Anisotropic two-photon Rabi model: bounds on ⟨a†a⟩

A doublet (σz = ±1, σ₊ = σ₋† = |↑⟩⟨↓|) couples to an untruncated oscillator a. In units of a's quantum,
H = a†a + 0.5σz + 0.2(a²σ₊ + a†²σ₋) + 0.3(a†²σ₊ + a²σ₋).
Enclose ⟨a†a⟩ in the lowest of the states that H connects to |1,↑⟩ (one quantum).

Bounds are rounded outwards (lower ones down, upper ones up), and pivots are rounded down. Widths come from the printed numbers.

a²σ₋ annihilates |1,↑⟩, and a†²σ₋ and a†²σ₊ alternately generate |1,↑⟩, |3,↓⟩, |5,↑⟩, |7,↓⟩, |9,↑⟩, …. In this chain d(n) = ⟨n|H|n⟩ and β(n) = ⟨n−1|H|n⟩², counting sites from 0.
|4j+1,↑⟩: d(2j) = (4j+1) + 0.5 = 4j + 1.5, β(2j) = 0.09(4j+1)(4j).
|4j+3,↓⟩: d(2j+1) = (4j+3) − 0.5 = 4j + 2.5, β(2j+1) = 0.04(4j+3)(4j+2).
Thus d = 1.5, 2.5, 5.5, 6.5, 9.5, 10.5, 13.5, 14.5, … and β = 0, 0.24, 1.8, 1.68, 6.48, 4.4, 14.04, 8.4, ….

The lowest state is a trial state for H + εa†a, whose lowest level therefore obeys E(ε) ≤ E(0) + ε⟨a†a⟩. So E(0) is needed from above, and E(±ε) from below. The state ψ = (100, −59, 20, −6, 2) has Σψ² = 13921 and Σdψ² = 15000 + 8702.5 + 2200 + 234 + 38 = 26174.5, and the links subtract 2(5900√0.24 + 1180√1.8 + 120√1.68 + 12√6.48) ≥ 9319.2, so ⟨H⟩ ≤ (26174.5 − 9319.2)/13921 ≤ 1.2108. Its own value of a†a, (10000 + 10443 + 2000 + 252 + 36)/13921 ≈ 1.63, is no bound.

For ε = 0.05, d(2j) = 4.2j + 1.55 and d(2j+1) = 4.2j + 2.65. For any weight q > 0, a link can lower the energy by at most qψ(n)² + (β/q)ψ(n−1)², by a completed square. So H ≥ diag R, with R(n) = d(n) − q(n) − β(n+1)/q(n+1) and q(0) = 0. The weights q(2j) = 0.8(4j+1) and q(2j+1) = 0.625(4j+3) give, for n ≥ 1,
R(2j) = 4.2j + 1.55 − 0.8(4j+1) − 0.064(4j+2) = 0.744j + 0.622,
R(2j+1) = 4.2j + 2.65 − 0.625(4j+3) − 0.1125(4j+4) = 1.25j + 0.325.
Beyond site 4, R(n) ≥ R(5) = 2.825 ≥ x = 1.2896, so there the pivots of H − x, eliminated inwards by p(n) = d(n) − x − β(n+1)/p(n+1), are at least q(n). From q(5) = 6.875, rounding down:
p(4): 8.6604 − 4.4/6.875 → 8.0204
p(3): 5.5604 − 6.48/8.0204 → 4.7524
p(2): 4.4604 − 1.68/4.7524 → 4.1068
p(1): 1.3604 − 1.8/4.1068 → 0.9221
p(0): 0.2604 − 0.24/0.9221 → 0.0001
All are positive, so E(0.05) ≥ 1.2896.

For ε = −0.05, d(2j) = 3.8j + 1.45 and d(2j+1) = 3.8j + 2.35. The same q gives R(2j) = 0.344j + 0.522 and R(2j+1) = 0.85j + 0.025. Beyond site 4, R(n) ≥ R(6) = 1.554 ≥ x = 1.1256, and from q(5) = 6.875:
p(4): 7.9244 − 4.4/6.875 → 7.2844
p(3): 5.0244 − 6.48/7.2844 → 4.1348
p(2): 4.1244 − 1.68/4.1348 → 3.718
p(1): 1.2244 − 1.8/3.718 → 0.7402
p(0): 0.3244 − 0.24/0.7402 → 0.0001
So E(−0.05) ≥ 1.1256.

Hence ⟨a†a⟩ ≥ (1.2896 − 1.2108)/0.05 = 1.576 and ⟨a†a⟩ ≤ (1.2108 − 1.1256)/0.05 = 1.704. With more digits in the energies, and ⟨a†a⟩ ≈ 1.64 as the scale:
last site kept | ε | lower | upper | width/⟨a†a⟩
2 | ±0.1 | 1.42 | 6.96 | 3.4
2 | ±0.01 | 0.59 | 6.56 | 3.6
2 | ±0.001 | −8.6 | 11.8 | 12
4 | ±0.1 | 1.53 | 3.07 | 0.94
4 | ±0.01 | 1.608 | 1.664 | 0.034
4 | ±0.001 | 1.47 | 1.80 | 0.20
10 | ±0.1 | 1.53 | 1.77 | 0.15
10 | ±0.01 | 1.624 | 1.648 | 0.015
10 | ±0.001 | 1.6346 | 1.6370 | 0.0015

The curvature −E″(0) ≈ 2.3 adds about 2.3|ε| to the width at small ε, while errors in the energies are divided by |ε|. From the row with last site 10 and ε = ±0.001, 1.6346 ≤ ⟨a†a⟩ ≤ 1.6370.